An exotic atom with one p̄, one K⁻ and one π⁻ around a charge 4

One p̄, one K⁻ and one π⁻, with masses rounded to 6.7, 7/2 and 1, move in the continuum around a fixed point charge, with Coulomb forces alone: H = Σ (pᵢ²/(2mᵢ) − 4/rᵢ) + Σ 1/rᵢⱼ. Bound the lowest energy E.

Final and intermediate bounds are rounded outwards (lower ones down, upper ones up). Gaps come from the printed bounds.

1. No repulsion. The 1s orbitals have exponents 26.8, 14 and 4 and energies −53.6, −28 and −8, so E ≥ −53.6 − 28 − 8 = −89.6.

2. Pair projections. By Cauchy–Schwarz, 1/rᵢⱼ is at least 1/⟨rᵢⱼ⟩ times the projector on both being in 1s. For 1s exponents a and b, ⟨r⟩ = 3/(2a) + 3/(2b) − (3a² + 7ab + 3b²)/(2(a + b)³). With lengths in units of 1/4:
p̄K⁻: ⟨r⟩ = 3/13.4 + 3/7 − (3·6.7² + 7·6.7·(7/2) + 3·(7/2)²)/(2·10.2³) ≤ 0.4944, and 4/0.4944 ≥ 8.090
p̄π⁻: ⟨r⟩ = 3/13.4 + 3/2 − (3·6.7² + 7·6.7 + 3·1²)/(2·7.7³) ≤ 1.522, and 4/1.522 ≥ 2.628
K⁻π⁻: ⟨r⟩ = 3/7 + 3/2 − (3·(7/2)² + 7·(7/2) + 3·1²)/(2·(9/2)³) ≤ 1.577, and 4/1.577 ≥ 2.536
Leaving 1s costs at least 40.2 for p̄, 21 for K⁻ and 6 for π⁻. The projectors commute, so it's enough to list the extra energy by how many of each species stay in 1s:
(1, 1, 1): 8.090 + 2.628 + 2.536 = 13.254
(1, 1, 0): 6 + 8.090 = 14.09
(1, 0, 1): 21 + 2.628 = 23.628
(0, 1, 1): 40.2 + 2.536 = 42.736
In all other cases the excitations alone cost more than the first row. The least is at (1, 1, 1), so E ≥ −89.6 + 13.254 ≥ −76.35.

3. A trial state. The orbital e^(−ar) has ⟨p²⟩ = a² and ⟨1/r⟩ = a, and repels e^(−br) by ab(a² + 3ab + b²)/(a + b)³. Use e^(−26r) for p̄, e^(−12r) for K⁻ and e^(−2r) for π⁻.
p̄: 26²/13.4 − 4·26 ≤ −53.55
K⁻: 12²/7 − 4·12 ≤ −27.42
π⁻: 2²/2 − 4·2 = −6
p̄K⁻: ⟨1/r⟩ = 26·12·(26² + 3·26·12 + 12²)/38³ ≤ 9.985
p̄π⁻: ⟨1/r⟩ = 26·2·(26² + 3·26·2 + 2²)/28³ ≤ 1.981
K⁻π⁻: ⟨1/r⟩ = 12·2·(12² + 3·12·2 + 2²)/14³ ≤ 1.925
E ≤ −53.55 − 27.42 − 6 + 9.985 + 1.981 + 1.925 ≤ −73.07.

Result: −76.35 ≤ E ≤ −73.07. The gap is 19.8% of the trial energy's rise above step 1, 16.53. The trial orbitals correspond to charges of about 3.88 for p̄, 3.43 for K⁻ and 2.00 for π⁻.

Second case. One p̄, one K⁻ and one π⁻, with masses rounded to 6.7, 7/2 and 1, move in the continuum around a fixed point charge, with Coulomb forces alone: H = Σ (pᵢ²/(2mᵢ) − 12/rᵢ) + Σ 1/rᵢⱼ.

1. No repulsion. The 1s orbitals have exponents 80.4, 42 and 12 and energies −482.4, −252 and −72, so E ≥ −482.4 − 252 − 72 = −806.4.

2. Pair projections. With lengths in units of 1/12:
p̄K⁻: ⟨r⟩ = 3/13.4 + 3/7 − (3·6.7² + 7·6.7·(7/2) + 3·(7/2)²)/(2·10.2³) ≤ 0.4944, and 12/0.4944 ≥ 24.271
p̄π⁻: ⟨r⟩ = 3/13.4 + 3/2 − (3·6.7² + 7·6.7 + 3·1²)/(2·7.7³) ≤ 1.522, and 12/1.522 ≥ 7.884
K⁻π⁻: ⟨r⟩ = 3/7 + 3/2 − (3·(7/2)² + 7·(7/2) + 3·1²)/(2·(9/2)³) ≤ 1.577, and 12/1.577 ≥ 7.609
Leaving 1s costs at least 361.8 for p̄, 189 for K⁻ and 54 for π⁻.
(1, 1, 1): 24.271 + 7.884 + 7.609 = 39.764
(1, 1, 0): 54 + 24.271 = 78.271
(1, 0, 1): 189 + 7.884 = 196.884
(0, 1, 1): 361.8 + 7.609 = 369.409
In all other cases the excitations alone cost more than the first row. The least is at (1, 1, 1), so E ≥ −806.4 + 39.764 ≥ −766.64.

3. A trial state. Use e^(−80r) for p̄, e^(−40r) for K⁻ and e^(−10r) for π⁻.
p̄: 80²/13.4 − 12·80 ≤ −482.38
K⁻: 40²/7 − 12·40 ≤ −251.42
π⁻: 10²/2 − 12·10 = −70
p̄K⁻: ⟨1/r⟩ = 80·40·(80² + 3·80·40 + 40²)/120³ ≤ 32.593
p̄π⁻: ⟨1/r⟩ = 80·10·(80² + 3·80·10 + 10²)/90³ ≤ 9.767
K⁻π⁻: ⟨1/r⟩ = 40·10·(40² + 3·40·10 + 10²)/50³ = 9.28
E ≤ −482.38 − 251.42 − 70 + 32.593 + 9.767 + 9.28 = −752.16.

Result: −766.64 ≤ E ≤ −752.16. The gap is 26.7% of the trial energy's rise above step 1, 54.24. The trial orbitals correspond to charges of about 11.9 for p̄, 11.4 for K⁻ and 10.0 for π⁻. Each particle outside 1s adds at least 38.5 in step 2, where (1, 1, 0) is the cheapest of all cases, so their mean number in the ground state is at most 14.48/38.5 ≤ 0.38.